Exact dimer ground states of a spin-(2, 2, ½, ½) chain with two dimers per cell

Each cell n ∈ ℤ has spins aₙ, bₙ, cₙ and dₙ of lengths 2, 2, ½ and ½ (ħ = 1), in that order. With Tₙ = aₙ + bₙ and Uₙ = cₙ + dₙ,

H = D + λV, D = Σₙ [0.5 Tₙ² + 0.5 Uₙ²], V = Σₙ [dₙ·Tₙ₊₁ + 2 dₙ·Tₙ + aₙ·Uₙ + bₙ₊₁·Uₙ].

Singlets on these dimers have energy 0. Bracket the range −λ₋ ≤ λ ≤ λ₊ in which no state is lower.

Bounds are rounded outwards (lower ones down, upper ones up), but values after ≈ are rounded to the nearest. Percentages come from the printed bounds.

If C is a spin, or a sum of spins, outside a dimer of total spin T, and has length at most ℓ, then −r T²/2 ≤ C·T ≤ ℓ T²/2, with r = 1 for ℓ = ½ and ℓ + 1 otherwise, the triplet being the worst case. H ≥ 0 as long as each dimer's term in D pays for its terms in λV.

For λ > 0, the terms of V, grouped by dimer, obey (dₙ₋₁ + dₙ)·Tₙ + dₙ·Tₙ ≥ −(2 + 1) Tₙ²/2 and (aₙ + bₙ₊₁)·Uₙ ≥ −5 Uₙ²/2, so λ₊ ≥ 1/5.

Any state with ⟨λV⟩ < 0 wins once |λ| > ⟨D⟩/|⟨V⟩|. Trial states that gained little or nothing are left out. As a product state that repeats every two cells, couple b₁ + d₁ (spin 5/2) with a₁ to total spin ½, pointing up, so that ⟨a₁·b₁⟩ = −28/5, ⟨a₁·d₁⟩ = −7/5, ⟨bᶻ₁⟩ = 14/15, ⟨dᶻ₁⟩ = 7/30 and ⟨aᶻ₁⟩ = −2/3; likewise b₂ + d₂ with a₂, pointing down; point c₁ up and c₂ down. Per cell this has ⟨D⟩ = 19/15 and ⟨V⟩ = −82/25, so λ₊ ≤ 95/246 ≈ 0.3862. The best state of a finite run, with singlets elsewhere, gives λ₊ ≤ 0.3457 on a₁…b₂ (total spin 1) and 0.3273 on a₁…d₂ (1). Matrix-product states of bond dimension χ give λ₊ ≤ 1.4882/5.1167 ≤ 0.2909 (χ = 8), 1.4914/5.2217 ≤ 0.2857 (χ = 16) and 1.4881/5.2282 ≤ 0.2847 (χ = 32). Sharing each term among its copies in a cluster, equally or optimally, gives these lower bounds on λ₊:

best cluster tried of each length | equal shares | optimized | short of 0.2847 by | time
a₁…b₂ | 0.261 | 0.265 | 6.9% | 0.2 s
d₁…b₃ | 0.249 | 0.2659 | 6.6% | 0.8 s
c₁…b₃ | 0.204 | 0.271 | 4.8% | 4 s

So 0.271 ≤ λ₊ ≤ 0.2847. The lower bound comes from the row c₁…b₃, and the upper from the state with χ = 32, by separate certificates that are not printed.

For λ < 0, the terms of −V, grouped by dimer, obey −(dₙ₋₁ + dₙ)·Tₙ − dₙ·Tₙ ≥ −(1 + 1/2) Tₙ²/2 and −(aₙ + bₙ₊₁)·Uₙ ≥ −4 Uₙ²/2, so λ₋ ≥ 1/4.

As a product state that repeats every two cells, couple a₁ + c₁ (spin 5/2) with b₁ to total spin ½, pointing up, so that ⟨a₁·b₁⟩ = −28/5, ⟨b₁·c₁⟩ = −7/5, ⟨aᶻ₁⟩ = 14/15, ⟨cᶻ₁⟩ = 7/30 and ⟨bᶻ₁⟩ = −2/3; likewise a₂ + c₂ with b₂, pointing down; point d₁ up and d₂ down. Per cell this has ⟨D⟩ = 19/15 and ⟨V⟩ = 94/45, so λ₋ ≤ 57/94 ≈ 0.6064. Finite runs give λ₋ ≤ 0.4804 on a₁…b₂ (total spin 1) and 0.4583 on a₁…d₂ (1). Matrix-product states give λ₋ ≤ 1.5289/3.4654 ≤ 0.4412 (χ = 4), 1.2899/3.0292 ≤ 0.4259 (χ = 8), 0.9956/2.3837 ≤ 0.4177 (χ = 16) and 0.9717/2.3341 ≤ 0.4164 (χ = 32). Clusters give these lower bounds on λ₋:

best cluster tried of each length | equal shares | optimized | short of 0.4164 by | time
a₁…b₂ | 0.380 | 0.384 | 7.8% | 0.2 s
a₁…c₂ | 0.380 | 0.384 | 7.8% | 0.6 s
c₁…b₃ | 0.300 | 0.395 | 5.1% | 4 s

So 0.395 ≤ λ₋ ≤ 0.4164. The lower bound comes from the row c₁…b₃, and the upper from the state with χ = 32, by separate certificates that are not printed.